Closed-walk bounds for the Γ-matrix Kitaev model on the tetragonal lattice, K = (3, 2)

Eight-level systems, each with seven anticommuting Hermitian matrices Γ that square to 1, sit on the infinite tetragonal lattice (square layers in a simple stack). Its 3D cell has one site (A), and A(1,0,0) is A shifted by (1,0,0) cells. Each cell's three bonds form two symmetry classes:
class 1, K₁ = 3: A–A(1,0,0), A–A(0,1,0) (in a layer, making sheets)
class 2, K₂ = 2: A–A(0,0,1) (between layers, making chains)
A site uses a different Γ for each of its bonds in H = Σ K ΓᵢΓⱼ. Bound the ground-state energy per site, e, without assuming a flux sector.

Bounds are rounded outwards (lower ones down, upper ones up). Gaps come from the printed bounds.

Kitaev's mapping turns H into free Majorana fermions with conserved bond signs uᵢⱼ = −uⱼᵢ = ±1. For the best signs, e = −⟨|ε|⟩/2, averaged over the eigenvalues ε of Mᵢⱼ = iKuᵢⱼ. Row sums show |ε| ≤ 16. The moments μₙ = ⟨εⁿ⟩ count closed walks, and odd loops cancel against their reverses. Let w₁, w₂ be the mean product of iu around these loops, from −1 (π flux) to 1:
w₁: A–A(1,0,0)–A(1,1,0)–A(0,1,0), one square a cell
w₂: A–A(1,0,0)–A(1,0,1)–A(0,0,1), two squares a cell
With ΣK² = 44 at A,
  μ₂ = 44
  μ₄ = 3516 + 648w₁ + 576w₂
  μ₆ = 338024 + 136080w₁ + 129600w₂ + 90936v
where −1 ≤ v ≤ 1 averages the 22 further loops a cell that 6 steps can trace.

Cauchy–Schwarz gives e ≥ −√μ₂/2 ≥ −3.3167. An even polynomial that touches t = |ε| from above at 6 and 11 uses more:
  1546380 + 77515t² − 380t⁴ + t⁶ − 648516t = (t − 6)²(t − 11)²(355 + 34t + t²) ≥ 0.
Averaging gives 648516⟨|ε|⟩ ≤ 3958984 − 110160w₁ − 89280w₂ + 90936v, which is at most 4249360, at w₁ = −1, w₂ = −1 and v = 1. So e ≥ −531170/162129 > −3.2763.

For a trial sector, take u = 1 along each bond as listed, but −1 on A–A(1,0,0) and A(0,0,1)–A(0,0,2), repeated by (1,0,0), (0,1,1) and (0,1,−1). Then w₁ = −1 and w₂ = −1, and this sector has μ₄ = 2292 and μ₆ = 132176. Hölder's inequality gives e ≤ −√(μ₂³/μ₄)/2 ≤ −3.0481, and polynomials under |ε| of degree 8 and 32 give −3.1875 and −3.2230. An uncertified band sum is −3.2235.

Any even polynomial above |ε| on [0, 16] bounds e from below once every loop is given its worst flux. A linear program picks one of each degree, and Sturm's theorem checks it. The last two columns describe the uncertified optimum, and like the gap they use the loop relations.
degree | loop types | e ≥ | with loop relations | relative gap to −3.2230 | touches at t | w₁, w₂
2 | 0 | −3.3167 | −3.3167 | 2.9% | 6.6 | –
4 | 2 | −3.2901 | −3.2901 | 2.1% | 6.5, 16.0 | −1, −1
6 | 8 | −3.2748 | −3.2360 | 0.40% | 5.2, 8.2 | −0.98, −0.98
8 | 39 | −3.2748 | −3.2338 | 0.34% | 4.9, 7.9, 16.0 | −1, −1
The 824 loop relations at degree 8 are among the linear inequalities that follow when two loops' signs fix that of a third.

The best lower bound is the table's entry for degree 8 with loop relations, from a separate polynomial that isn't printed. So −3.2338 ≤ e ≤ −3.2230. At degree 8 with the loop relations, w₁ ≥ −0.88 would force e ≥ −3.2228, so over 94% of those squares have π flux; and w₂ ≥ −0.88 would force e ≥ −3.2225, so over 94% of those squares have π flux.